Temple's bound by hand for the lowest Pᵉ level of charges −3, −1, +6 with masses 8, 1, 20

Particles 1, 2 and 3 have charges −3, −1, +6 and masses 8, 1, 20, and move in continuous space. With ħ = 1,
H = p₁²/16 + p₂²/2 + p₃²/40 − 18/r₁ − 6/r₂ + 3/r₁₂,
where r₁ and r₂ are measured from particle 3 and p₃ = −p₁ − p₂.
The Pᵉ sector has L = 1 and even parity. It has no s orbitals, so its continuum starts at E∞ = −231.42857142…, the 2p energy of the pair (1, 3), whose reduced mass is 40/7. Enclose its lowest level E₁ with a single exponential, relative to the binding energy B = E∞ − E₁.

Bounds are rounded outwards (lower ones down, upper ones up). Gaps and the final percentages come from the printed numbers.

Removing the recoil. Particle 3's kinetic energy and a share of particle 1's attraction form a hydrogenic problem, with no s wave in this sector, so p₃²/40 − 5.14/r₁ ≥ −20 × 5.14²/8. That leaves an atom with a fixed centre:
H ≥ H′ = p₁²/16 + p₂²/2 − 12.86/r₁ − 6/r₂ + 3/r₁₂ − 66.049

The next level. Removing the positive term 3/r₁₂ lowers the first levels to −235.9286 (2p2p), −233.4286 (2p3p), −232.5536 (2p4p) and −232.1486 (2p5p). On 2p2p, 2p3p and 2p4p, r₁₂ has the matrix D ≈ [0.83503, −0.29450, −0.12315; −0.29450, 2.0841, −0.62664; −0.12315, −0.62664, 3.8338], and by Cauchy–Schwarz 1/r₁₂ is at least the operator that is D⁻¹ on them and 0 elsewhere (Bazley's projection). Adding 3D⁻¹ to their energies gives [−232.0880, 0.6098, 0.2230; 0.6098, −231.8179, 0.2829; 0.2230, 0.2829, −231.7177], with eigenvalues −232.5775, −231.9325 and −231.1136. 2p5p and the higher states stay put, so, rounding down, E₂ ≥ −232.149. With no level in between, (H − E₁)(H + 232.149) ≥ 0, which is Temple's E₁ ≥ ⟨H⟩ − σ²/(−232.149 − ⟨H⟩) for a state with ⟨H⟩ < −232.149 and variance σ².

An uncorrelated function. Take φ = A exp(−51.4r₁ − r₂), with wⱼ = xⱼ + iyⱼ, A = w₁z₂ − z₁w₂ and θᵢ the angle at particle i:
Hφ/φ = −231.6965 − 0.01/r₁ − 3.9/r₂ + 3/r₁₂ − 2.57 cos θ₃.
Here ⟨1/r₁⟩ = 25.7, ⟨1/r₂⟩ = 0.5, ⟨1/r₁₂⟩ ≈ 0.49981 and ⟨cos θ₃⟩ = 0, so ⟨H⟩ ≈ −231.69650 − 0.25700 − 1.95000 + 1.49943 = −232.40407, which rounds up to −232.404. Also ⟨1/r₁₂²⟩ ≈ 0.33296, ⟨1/r₁²⟩ = 66049/75, ⟨1/(r₁r₁₂)⟩ ≈ 12.847, ⟨1/r₂²⟩ = 1/3, ⟨1/(r₂r₁₂)⟩ ≈ 0.33298, ⟨cos² θ₃⟩ = 0.2 and ⟨cos θ₃/r₁₂⟩ ≈ 0.0032323. The covariances of 1/r₁, 1/r₂, 1/r₁₂ and cos θ₃ are
[220.2, 0, 0.001883, 0; 0, 0.08333, 0.08308, 0; 0.001883, 0.08308, 0.08315, 0.003232; 0, 0, 0.003232, 0.2000].
Weighted by the coefficients in Hφ/φ, the diagonal gives 0.0220 + 1.2674 + 0.7484 + 1.3210 and the cross terms −1.9940, so σ² ≈ 1.365. Subtracting 1.365/0.255 gives −237.76 ≤ E₁ ≤ −232.404.

A correlated function. Take φ = A exp(−51.4r₁ − 0.8r₂ − 0.3r₁₂):
Hφ/φ ≈ −231.55813 − 0.01/r₁ − 4.32/r₂ + 3.675/r₁₂ − 1.9275 cos θ₁ − 0.24 cos θ₂ − 2.056 cos θ₃.
Here ⟨1/r₁⟩ ≈ 25.70233, ⟨1/r₂⟩ ≈ 0.5499315, ⟨1/r₁₂⟩ ≈ 0.5498173, ⟨cos θ₁⟩ ≈ 0.01555709, ⟨cos θ₂⟩ ≈ 0.9995432 and ⟨cos θ₃⟩ ≈ 0.005833910, so ⟨H⟩ ≈ −231.55813 − 0.25702 − 2.37570 + 2.02058 − 0.02999 − 0.23989 − 0.01199 = −232.45214, which rounds up to −232.452. The covariances of 1/r₁, 1/r₂, 1/r₁₂, cos θ₁, cos θ₂ and cos θ₃ are
[220.1873, 5.862873e-4, 0.001563433, −0.07993316, 0.003908582, −0.02997493; 5.862873e-4, 0.1007590, 0.1004506, 0.003908582, −2.459860e-4, −1.435716e-6; 0.001563433, 0.1004506, 0.1006353, −3.823797e-6, −2.456789e-4, 0.003908582; −0.07993316, 0.003908582, −3.823797e-6, 0.1999808, −9.559492e-6, −0.1998329; 0.003908582, −2.459860e-4, −2.456789e-4, −9.559492e-6, 1.918662e-6, −9.571438e-6; −0.02997493, −1.435716e-6, 0.003908582, −0.1998329, −9.571438e-6, 0.2000107].
Weighted by the coefficients in Hφ/φ, the diagonal gives 0.02202 + 1.88040 + 1.35914 + 0.74298 + 0.0000001 + 0.84547 and the cross terms −4.77176, so σ² ≈ 0.0783. Subtracting 0.0783/0.303 gives −232.711 ≤ E₁ ≤ −232.452.

For scale, a separate calculation with 111 Hylleraas terms gives −232.5154832 ≤ E₁ ≤ −232.5154794, whose upper end gives B ≈ 1.09. These are several choices of exp(−αr₁ − βr₂ + γr₁₂), some tuned on a coarse grid:
choice | α, β, γ | E₁ ≤ | σ² | E₁ ≥ | gap/B
hydrogenic | 360/7, 20/7, 0 | −231.441 | 15.7 | none, as ⟨H⟩ > −232.149 | –
tuned for ⟨H⟩ at γ = 0 | 51.4, 1.4, 0 | −232.501 | 2.487 | −239.57 | 6.5
tuned for Temple at γ = 0 | 51.4, 1, 0 | −232.404 | 1.365 | −237.76 | 4.9
tuned for ⟨H⟩ | 51.4, 1.2, −0.25 | −232.513 | 0.402 | −233.62 | 1.0
tuned for Temple | 51.4, 0.8, −0.3 | −232.452 | 0.0783 | −232.711 | 0.24
exact cusps | 360/7, 20/7, 4/3 | −232.242 | 50.5 | −776 | 500

One more term, ψ = (1 + t f) A exp(−51.4r₁ − 0.8r₂ − 0.3r₁₂), with t chosen for the lower bound:
f | t | E₁ ≤ | σ² | E₁ ≥ | gap/B
r₁₂ | −0.017 | −232.458 | 0.0751 | −232.702 | 0.22
r₁₂² | −0.0032 | −232.457 | 0.0756 | −232.703 | 0.23
(r₁ − r₂)² | 0.0049 | −232.444 | 0.0637 | −232.660 | 0.20
r₁r₂ | −0.0097 | −232.452 | 0.0626 | −232.659 | 0.19
r₁ | −0.026 | −232.452 | 0.0604 | −232.652 | 0.18
r₂ | −0.036 | −232.465 | 0.0751 | −232.703 | 0.22
The table leaves out f = r₁r₂ cos θ₃, r₂² and (r₁₂ − r₂), each of which removes under 3% of the lower bound's error. For f = r₁, in Lehmann's form, E₁ ≥ −232.149 + ‖(H + 232.149)ψ‖²/⟨ψ|H + 232.149|ψ⟩ ≈ −232.149 − (0.1702 + 1.402t + 26.96t²)/(0.3031 + 0.02531t − 0.08683t²), which at t = −0.026 is at least −232.652.

Measured from −232.5154794, that function's upper bound is 5.8% of B higher and its lower bound 13% lower, against 310% without repulsion. Bazley's small matrix itself gives E₁ ≥ −232.578, which is 5.7% lower, and so beats every Temple bound from these one- and two-term functions.